Anticommutation bounds for the Kitaev model in a field on a 9-site fragment of the triangular lattice

With Pauli matrices X, Y, Z on 9 sites, H is the sum of
−2XᵢXⱼ on i–j = 2–3, 7–8
−YᵢYⱼ on i–j = 1–3, 2–4, 5–6, 7–9
−2ZᵢZⱼ on i–j = 1–2, 4–5, 6–7, 8–9
−2Zᵢ on every site
Bound its lowest eigenvalue E₀.

Bounds, including those on the stars' eigenvalues, are rounded outwards (lower ones down, upper ones up). Percentages come from the printed bounds.

The 19 terms alone give E₀ ≥ −15×2 − 4×1 = −34. If strings P anticommute in pairs, (Σ cP)² = Σ c². Split H into such groups, and add up their minima:
  −2X₂X₃ − Y₁Y₃ − 2Z₁Z₂ ≥ −3
  −2X₇X₈ − Y₇Y₉ − 2Z₇ ≥ −3
  −Y₂Y₄ − 2Z₄ ≥ −√5
  −Y₅Y₆ − 2Z₅ ≥ −√5
  the 9 terms left, one by one, ≥ −18
So E₀ ≥ −2×3 − 2×√5 − 9×2 ≥ −28.473.

Halving some terms between two groups does better:
  −X₂X₃ − 0.5Y₁Y₃ − 2Z₁Z₂ ≥ −√5.25
  −X₂X₃ − 0.5Y₁Y₃ − 2Z₃ ≥ −√5.25
  −X₇X₈ − 0.5Y₇Y₉ − 2Z₈Z₉ ≥ −√5.25
  −X₇X₈ − 0.5Y₇Y₉ − 2Z₇ ≥ −√5.25
  −0.5Y₂Y₄ − 2Z₄Z₅ ≥ −√4.25
  −0.5Y₂Y₄ − 2Z₄ ≥ −√4.25
  −0.5Y₅Y₆ − 2Z₆Z₇ ≥ −√4.25
  −0.5Y₅Y₆ − 2Z₆ ≥ −√4.25
  the 5 terms left, one by one, ≥ −10
So E₀ ≥ −4×√5.25 − 4×√4.25 − 5×2 ≥ −27.412.

Or split H into stars, each with the field on a site and half of each of its bonds. Their lowest eigenvalues are at least −3.042 for {1,4,5,6,9}, −3.202 for {2,7}, −2.292 for {3} and −3.163 for {8}, so E₀ ≥ −27.069.

From above, take a stabilizer state with Z₁ = Z₂ = Z₃ = Z₄ = Z₅ = Z₆ = Z₇ = Z₈ = Z₉ = +1. Then Z₁Z₂ = Z₁·Z₂ = +1, Z₄Z₅ = Z₄·Z₅ = +1, Z₆Z₇ = Z₆·Z₇ = +1 and Z₈Z₉ = Z₈·Z₉ = +1. The other 6 terms average 0, as each anticommutes with one of these (X₂X₃ with Z₂, X₇X₈ with Z₇, Y₁Y₃ with Z₁, Y₂Y₄ with Z₂, Y₅Y₆ with Z₅, Y₇Y₉ with Z₇). So E₀ ≤ −13×2 = −26.

Diagonalization certifies −26.83284 ≤ E₀ ≤ −26.83283. Relative to that upper bound, the groups are 2.2% off, the stars 0.88% and the stabilizer state 3.1%. A moment bound minimizes ⟨H⟩ requiring only ⟨O†O⟩ ≥ 0, for O in the span of 1 and:
  the 27 single Paulis (65 moments after symmetry): E₀ ≥ −27.336, 1.9% off
  the 19 terms, knowing only which anticommute (Lovász): E₀ ≥ −26.905, 0.27% off
  the terms, with their true products (153 moments): E₀ ≥ −26.860, 0.10% off
  + all strings on a site or bond (568 moments, 0.2 s): E₀ ≥ −26.8329, <0.001% off
  + products of touching terms (724 moments, 0.3 s): E₀ ≥ −26.8329, <0.001% off
  + products of any two terms (2432 moments, 5 s): E₀ ≥ −26.8329, <0.001% off

Uncertified means of each type of term:
term | Lovász | last relaxation | a ground state
XX | 0.276 | 0.275 | 0.275
YY | 0.166 | 0.131 | 0.131
ZZ | 0.961 | 0.958 | 0.958
Z | 0.970 | 0.974 | 0.974